Slicing a valley into transverse oscillators

(a) A particle in two dimensions has H = −∇² + V with V = x⁴ − 2x² + (x²/4)y² (ħ²/2m = 1). E₀ is its lowest energy. Bound E₀ from below by solving for y at fixed x, and from above by a trial state.
(b) As in (a), with V = x⁴ − 2x² + x²y².
(c) As in (a), with V = x⁴ − 2x² + 9x²y².

Bounds are rounded outwards (lower ones down, upper ones up). Gaps and percentages come from the rounded numbers as printed.

(a) At fixed x the y oscillator has energy at least |x|/2. So E₀ is at least the lowest level of a particle on the line, for which now V = x⁴ − 2x² + x/2 on x > 0, reflected evenly. Its ground state is even, so work on x > 0. For real W(x), integrating ‖ψ′ + Wψ‖² by parts gives H = A†A + U, with A = d/dx + W and U = V + W′ − W² (W(0) = 0 leaves no boundary term). As A†A ≥ 0, E₀ ≥ inf U, and a number lies under U if the difference can be written with no negative term.

With W = ax², U = (1 − a²)x⁴ − 2x² + (2a + 1/2)x, and inf U is largest near a = 0.875. For W = x²/2,
  W′ = x and W² = x⁴/4
  U = 3x⁴/4 − 2x² + 3x/2
  U = x(x − 1)²(3x/4 + 3/2) + x²/4 ≥ 0
so E₀ ≥ 0.

With W = bx² + ax, U = (1 − b²)x⁴ − 2abx³ − (a² + 2)x² + (2b + 1/2)x + a, and inf U is largest near a = 0.210 and b = 0.550. For W = 3x²/5 + x/5,
  W′ = 6x/5 + 1/5 and W² = 9x⁴/25 + 6x³/25 + x²/25
  U = 16x⁴/25 − 6x³/25 − 51x²/25 + 17x/10 + 1/5
  U − 1/5 = 16x⁴/25 − 6x³/25 − 51x²/25 + 17x/10 = (16/25)x²(x − 5/4)² + (34/25)x(x − 19/17)² + x/850 ≥ 0
so E₀ ≥ 1/5 = 0.2.

Upper bound, in the plane. Under ψ², let x and y be independent Gaussians with variances α and β, and means 0. The Gaussian has ⟨H⟩ = 1/(4α) + 1/(4β) + 3α² − 2α + αβ/4, and α = 1/2 and β = 3/2 give E₀ ≤ 1/2 + 1/6 − 1/4 + 3/16 = 29/48 < 0.61.

So 0.20 ≤ E₀ ≤ 0.61, a gap of 27% of the zero-point energy (1.50). Numerically (uncertified) E₀ ≈ 0.502. On the same scale the lower bounds 0.00 and 0.20 miss it by 33% and 20%, and the upper by 7.2%. The problem on the line has its level near 0.452, so slicing causes 17% of the best lower bound's miss.

(b) At fixed x the y oscillator has energy at least |x|. So E₀ is at least the lowest level of a particle on the line, for which now V = x⁴ − 2x² + x on x > 0, reflected evenly.

With W = ax, U = x⁴ − (a² + 2)x² + x + a, and inf U is largest near a = 0.560. For W = x/2,
  W′ = 1/2 and W² = x²/4
  U = x⁴ − 9x²/4 + x + 1/2
  U − 1/6 = x⁴ − 9x²/4 + x + 1/3 = x(x − 1)²(x + 2) + (3/4)(x − 2/3)² ≥ 0
so E₀ ≥ 1/6 > 0.16.

With W = bx² + ax, U = (1 − b²)x⁴ − 2abx³ − (a² + 2)x² + (2b + 1)x + a, and inf U is largest near a = 0.482 and b = 0.364. For W = x²/4 + x/2,
  W′ = x/2 + 1/2 and W² = x⁴/16 + x³/4 + x²/4
  U = 15x⁴/16 − x³/4 − 9x²/4 + 3x/2 + 1/2
  U − 7/16 = 15x⁴/16 − x³/4 − 9x²/4 + 3x/2 + 1/16 = (x − 1)²(15x²/16 + 13x/8 + 1/16) ≥ 0
so E₀ ≥ 7/16 > 0.43.

Upper bound, in the plane. The Gaussian has ⟨H⟩ = 1/(4α) + 1/(4β) + 3α² − 2α + αβ, and α = 2/5 and β = 4/5 give E₀ ≤ 5/8 + 5/16 − 8/25 + 8/25 = 15/16 < 0.94.

So 0.43 ≤ E₀ ≤ 0.94, a gap of 28% of the zero-point energy (1.83). Numerically (uncertified) E₀ ≈ 0.834. On the same scale the lower bounds 0.16 and 0.43 miss it by 37% and 22%, and the upper by 5.8%. The problem on the line has its level near 0.748, so slicing causes 21% of the best lower bound's miss.

(c) At fixed x the y oscillator has energy at least 3|x|. So E₀ is at least the lowest level of a particle on the line, for which now V = x⁴ − 2x² + 3x on x > 0, reflected evenly.

With W = ax, U = x⁴ − (a² + 2)x² + 3x + a, and inf U is largest near a = 1.39. For W = 4x/3,
  W′ = 4/3 and W² = 16x²/9
  U = x⁴ − 34x²/9 + 3x + 4/3
  U − 4/3 = x⁴ − 34x²/9 + 3x = x²(x − 1)² + 2x(x − 43/36)² + 95x/648 ≥ 0
so E₀ ≥ 4/3 > 1.33.

Upper bound, in the plane. The Gaussian has ⟨H⟩ = 1/(4α) + 1/(4β) + 3α² − 2α + 9αβ, and α = 1/3 and β = 1/3 give E₀ ≤ 3/4 + 3/4 − 1/3 + 1 = 13/6 < 2.17.

So 1.33 ≤ E₀ ≤ 2.17, a gap of 28% of the zero-point energy (2.98). Numerically (uncertified) E₀ ≈ 1.976. On the same scale the lower bound misses it by 22%, and the upper by 6.5%. The problem on the line has its level near 1.791, so slicing causes 29% of the best lower bound's miss.